Handy–Bessis bounds for the potential 2/r + r² (three dimensions, ℓ = 0)

A particle in three dimensions has H = p² + V(r), with V = 2/r + r² and ħ = 2m = 1. Its angular momentum is ℓ = 0. Bound the lowest level of this sector, E₀.

Bounds, including derived ones, are rounded outwards (lower ones down, upper ones up). Widths and widening factors come from the printed numbers, and keep two significant digits.

The reduced radial function u obeys −u″ + Uu = Eu, with U = V, and vanishes at the origin like r. The lowest state has no node, so μₜ = ∫rᵗ Gu dr, with G = r, are the moments of a positive measure. For a test function Gh, (H − E)Gh = GR with
  R = −h″ − 2r⁻¹h′ + (r² + 2r⁻¹ − E)h.
At E = E₀, ∫GRu dr = 0. Taking h = rᵗ gives
  μₜ₊₂ − Eμₜ + 2μₜ₋₁ − t(t + 1)μₜ₋₂ = 0
With μ₀ = 1, in terms of E, μ₁ and μ₋₁,
  μ₂ = E − 2μ₋₁
  μ₃ = −2 + Eμ₁ + 2μ₋₁
  μ₄ = 6 + E² − 2μ₁ − 2Eμ₋₁
  μ₅ = −4E + 12μ₁ + E²μ₁ + 4μ₋₁ + 2Eμ₋₁

Their Hankel matrix must be positive, also when weighted by r⁻¹. For instance,
  μ₂ − μ₁² = E − 2μ₋₁ − μ₁² ≥ 0
  μ₁μ₃ − μ₂² = −E² − 2μ₁ + 4Eμ₋₁ + Eμ₁² + 2μ₁μ₋₁ − 4μ₋₁² ≥ 0
Where that fails, some h has R > 0, which the integral above forbids at E₀. At E = 4,
  h = r² − 7r + 13
  h′ = 2r − 7
  h″ = 2
  R = r⁴ − 7r³ + 9r² + 30r − 72 + 40r⁻¹
R is positive for r > 0, with minimum 0.27 at r ≈ 1.18. As h > 0 too, the local energy E + R/h exceeds E, and E₀ > 4 (Barta).
At E = 5.5,
  h = r⁴ − 9r³ + 27r² − 25r − 5
  h′ = 4r³ − 27r² + 54r − 25
  h″ = 12r² − 54r + 54
  R = r⁶ − 9r⁵ + 21.5r⁴ + 26.5r³ − 191.5r² + 299.5r − 184.5 + 40r⁻¹
R is positive for r > 0, with minimum 0.44 at r ≈ 1.92. Here h changes sign at r ≈ 2.59. Kept only where h < 0, so that hR < 0, the test function is a trial state of energy below E, so E₀ < 5.5.
The table has the best bounds found as more moments are used, each with an exactly checked h. Diagonalization guides the search for E. The interval's width is relative to the first excitation energy in this sector, E₁ − E₀ ≈ 3.76.

moments up to | matrix size | E₀ | width | seconds
r² | 2 | ≥ 2.9 | — | 0.03
r⁴ | 3 | ≥ 4.2 | — | 0.03
r⁶ | 4 | [4.3, 5.35] | 0.28 | 0.04
r⁸ | 5 | [4.88, 5.32] | 0.12 | 0.05
r¹⁰ | 6 | [4.965, 5.043] | 0.021 | 0.06
r¹² | 7 | [4.989, 5.0031] | 0.0038 | 0.06
r¹⁴ | 8 | [4.9992, 5.0029] | 9.8×10⁻⁴ | 0.07
r¹⁶ | 9 | [4.99966, 5.00026] | 1.6×10⁻⁴ | 0.1
r²⁰ | 11 | [4.9999973, 5.000016] | 5.0×10⁻⁶ | 0.1
r²⁴ | 13 | [4.99999983, 5.00000014] | 8.2×10⁻⁸ | 0.2

With moments up to r¹⁰: leaving out the matrix weighted by r⁻¹ widens the interval to [0.3, 11.8], by a factor of 150. Any positive factor may multiply both the measure and the test function, which changes the recursion. With moments up to r¹⁰, and factors scaled to the diagonalized state's size:

factor | E₀ | width
exp(−0.5r) | [4.962, 5.008] | 0.012
exp(−r) | [4.987, 5.021] | 0.0090
exp(−3r) | [4.9973, 5.017] | 0.0052
exp(−0.15r²) | [4.989, 5.0015] | 0.0033
exp(−0.4r²) | [4.999993, 5.000040] | 1.3×10⁻⁵
exp(−r²) | ≤ 5.021 | —

With the factor exp(−0.4r²),
  R = −h″ + (1.6r − 2r⁻¹)h′ + (0.36r² + 2.4 + 2r⁻¹ − E)h
  0.36μₜ₊₂ + [0.8(2t + 3) − E]μₜ + 2μₜ₋₁ − t(t + 1)μₜ₋₂ = 0
At E = 4.998,
  h = r⁴ − 5.7r³ − 3.6r² + 44.9r + 45.4
  h′ = 4r³ − 17.1r² − 7.2r + 44.9
  h″ = 12r² − 34.2r − 7.2
  R = 0.36r⁶ − 2.052r⁵ + 2.506r⁴ + 5.6126r³ − 17.2232r² + 16.3898r − 6.5492 + r⁻¹
R is positive for r > 0, with minimum 0.014 at r ≈ 1.19. Also h > 0, so E₀ > 4.998.
At E = 5.05,
  h = r² − 3.6r − 2.4
  h′ = 2r − 3.6
  h″ = 2
  R = 0.36r⁴ − 1.296r³ − 0.314r² + 5.78r − 6.84 + 2.4r⁻¹
R is positive for r > 0, with minimum 0.053 at r ≈ 2.06. Here h changes sign at r ≈ 4.17, so E₀ < 5.05.

moments up to | E₀ with this factor | width | seconds
r² | ≥ 4.53 | — | 0.03
r⁴ | [4.63, 5.038] | 0.11 | 0.04
r⁶ | [4.9985, 5.032] | 0.0089 | 0.05
r⁸ | [4.9987, 5.00012] | 3.8×10⁻⁴ | 0.05
r¹⁰ | [4.999993, 5.000040] | 1.3×10⁻⁵ | 0.05
r¹² | [4.9999989, 5.00000026] | 3.6×10⁻⁷ | 0.06
r¹⁴ | [4.99999999, 5.00000003] | 1.1×10⁻⁸ | 0.07

E₀ is concave in the coefficient of r² in V, with slope ⟨r²⟩. The same method gives E₀ ≥ 4.8533701 at 0.93 and E₀ ≥ 5.1409385 at 1.07. The chords to E₀ ≤ 5.00000003 at 1 put ⟨r²⟩ in [2.013, 2.095], and diagonalization gives 2.053.

Let E* be the lowest level for ℓ = 1. With test functions r² exp(−0.4r²) h,
  R = −h″ + (1.6r − 4r⁻¹)h′ + (0.36r² + 4 + 2r⁻¹ − E)h
  0.36μₜ₊₂ + [0.8(2t + 5) − E]μₜ + 2μₜ₋₁ − t(t + 3)μₜ₋₂ = 0
  μ₂ = (−100 + 25E − 50μ₋₁)/9
  μ₃ = (−50 − 140μ₁ + 25Eμ₁ + 100μ₋₁)/9
  μ₄ = (20250 − 7000E + 625E² − 450μ₁ + 9000μ₋₁ − 1250Eμ₋₁)/81
At E = 6.432,
  h = r⁴ − 3.8r³ − 15r² + 50r + 101.5
  h′ = 4r³ − 11.4r² − 30r + 50
  h″ = 12r² − 22.8r − 30
  R = 0.36r⁶ − 1.368r⁵ − 1.432r⁴ + 11.0016r³ − 10.58r² − 3.2r + 3.152 + 3r⁻¹
R is positive for r > 0, with minimum 0.12 at r ≈ 1.41. Also h > 0, so E* > 6.432.
At E = 6.52,
  h = r² − 2.6r − 4.5
  h′ = 2r − 2.6
  h″ = 2
  R = 0.36r⁴ − 0.936r³ − 0.94r² + 4.392r − 3.86 + 1.4r⁻¹
R is positive for r > 0, with minimum 0.095 at r ≈ 1.85. Here h changes sign at r ≈ 3.79, so E* < 6.52.
Moments up to r¹⁴ put E* in [6.43862822, 6.43862825], and E* − E₀ in [1.43862819, 1.43862826].